Ground-state bootstrap of an anharmonic well in a magnetic field

A spinless particle of unit mass and charge moves in ℝ², with ħ = 1, in a uniform field B = 2 across the plane. H = ½(p − A)² + V, with A = ½B(−y, x) and
  V = (x² + y²) + 0.25(x² + y²)² − 0.5x²y².
Bound the ground energy E₀ on both sides.

Bounds, including those on V and trial energies, are rounded outwards (lower ones down, upper ones up). Widths, growth factors and percentages come from the printed numbers, and keep two significant digits.

Expanded,
  H = 0.5p_x² + 0.5p_y² − xp_y + yp_x + 0.25x⁴ + 0.25y⁴ + 1.5x² + 1.5y².
Means are averaged over the symmetries (x, y) → (−x, −y); y → −y with complex conjugation; (x, y) → (y, −x). The equations of motion are
  i[H, x] = p_x + y
  i[H, y] = p_y − x
  i[H, p_x] = p_y − x³ − 3x
  i[H, p_y] = −p_x − y³ − 3y
and stationarity gives
  O = xp_x: ⟨p_x²⟩ + ⟨xp_y⟩ + ⟨yp_x⟩ − ⟨x⁴⟩ − 3⟨x²⟩ = 0
  O = yp_y: ⟨p_y²⟩ − ⟨xp_y⟩ − ⟨yp_x⟩ − ⟨y⁴⟩ − 3⟨y²⟩ = 0
No operator lowers the ground energy, so ⟨O†[H, O]⟩ ≥ 0:
  O = x − iy: −⟨xp_y⟩ + ⟨yp_x⟩ + ⟨x²⟩ + ⟨y²⟩ + 1 ≥ 0
  O = p_x + ip_y: −⟨p_x²⟩ − ⟨p_y²⟩ + ⟨x³p_y⟩ − ⟨y³p_x⟩ + 3⟨xp_y⟩ − 3⟨yp_x⟩ + 1.5⟨x²⟩ + 1.5⟨y²⟩ + 3 ≥ 0
  O = p_x − ip_y: ⟨p_x²⟩ + ⟨p_y²⟩ − ⟨x³p_y⟩ + ⟨y³p_x⟩ − 3⟨xp_y⟩ + 3⟨yp_x⟩ + 1.5⟨x²⟩ + 1.5⟨y²⟩ + 3 ≥ 0
  O = p_x − ix: −⟨p_x²⟩ + ⟨xp_y⟩ − ⟨yp_x⟩ − ⟨x⁴⟩ − 1.5⟨x²⟩ + 2 ≥ 0
  O = p_y − iy: −⟨p_y²⟩ + ⟨xp_y⟩ − ⟨yp_x⟩ − ⟨y⁴⟩ − 1.5⟨y²⟩ + 2 ≥ 0

The lowest Landau level and V ≥ −0.001, which a sum of squares proves, give E₀ ≥ 0.999. With mixed moments, H equals 1.76 + Σ v†Gv, where the positive pivots of G's Gaussian elimination show that it is a sum of squares:
  v = (y², x², 1), G = [0.25, 0, −0.07; 0, 0.25, −0.07; −0.07, −0.07, 0.048], pivots ≈ 0.25, 0.25, 0.0088
    v†Gv = 0.25x⁴ + 0.25y⁴ − 0.14x² − 0.14y² + 0.048
  v = (p_y, ip_x, iy, x), G = [0.5, −0.276, −0.904, −0.5; −0.276, 0.5, 0.5, 0.904; −0.904, 0.5, 1.64, 0.905; −0.5, 0.904, 0.905, 1.64], pivots ≈ 0.50, 0.35, 0.0056, 0.0055
    v†Gv = 0.5p_x² + 0.5p_y² − xp_y + yp_x + 1.64x² + 1.64y² − 1.808
So E₀ ≥ 1.76.

By themselves, squares O†O with O above weight 2 add nothing, since their leading terms can't cancel. They count in the rows that impose both ⟨O†O⟩ ≥ 0 and ⟨O†[H, O]⟩ ≥ 0. The weights are 1 for x and y and 2 for each momentum. The table has the least and greatest ⟨H⟩ that the constraints allow, for all O up to a weight, from exactly checked semidefinite duals. The width between them is relative to E₀ − min V ≈ 1.84.

constraints | free moments | lower | upper | width | seconds
squares only | 5 | 1.771 | none | — | 0.02
both, weight 2 | 5 | 1.771 | 1.941 | 0.092 | 0.02
both, weight 3 | 10 | 1.84111 | 1.8437 | 0.0014 | 0.04
both, weight 4 | 16 | 1.84121837 | 1.8412251 | 3.7×10⁻⁶ | 0.1
both, weight 5 | 25 | 1.84121857 | 1.84121858 | 5.4×10⁻⁹ | 0.4

A trial state with 46 oscillator states a mode gives E₀ ≤ 1.84121858. With constraints left out at weight 3, each bound's distance from the opposite end of the best interval, [1.84121857, 1.84121858], grows by the factor in brackets:

restriction | lower | upper
momenta appear in no product | 1.8397 (×14) | 1.940 (×40)
no O above weight 2 mixes variables | 1.84090 (×2.9) | 1.8444 (×1.3)
⟨O†[H, O]⟩ ≥ 0 only to weight 2, stationarity kept | 1.771 (×650) | 1.941 (×40)
⟨O†O⟩ only to weight 2 | 1.771 (×650) | 1.940 (×40)

With ⟨H⟩ at most the trial state's energy, the constraints bound other means, beside uncertified values.

mean of | certified at weight 3 | an optimum with squares only
L = xp_y − yp_x | [0.00025, 0.00055] | 0 within 10⁻⁴
x² + y² | [0.51661, 0.51702] | 0.55
(x² + y²)² | [0.5219, 0.5246] | 0.31

The trial states (x + iy)ᵐ exp(−(x² + y²)/4v) have energies
  m = 0: 0.25/v + 3v + 1.5v² ≤ 1.843 at v = 0.26
  m = 1: 0.5/v − 1 + 6v + 4.5v² ≤ 2.782 at v = 0.25
At B = 0, weight 3 and a trial state put the ground energy in [1.56497, 1.56518], so the diamagnetic shift is in [0.276038, 0.276249]. Keeping the zero-field state adds B²⟨x² + y²⟩/8 ≈ 0.2964, which is 7.3% above the shift's upper bound. In other fields, at weight 3:

B | E₀ | ⟨xp_y − yp_x⟩
1 | [1.6376, 1.6414] | [−0.0007, 0.0020]
3 | [2.1423, 2.1440] | [−0.0001, 0.0025]
4 | [2.5085, 2.5097] | [−0.0001, 0.0024]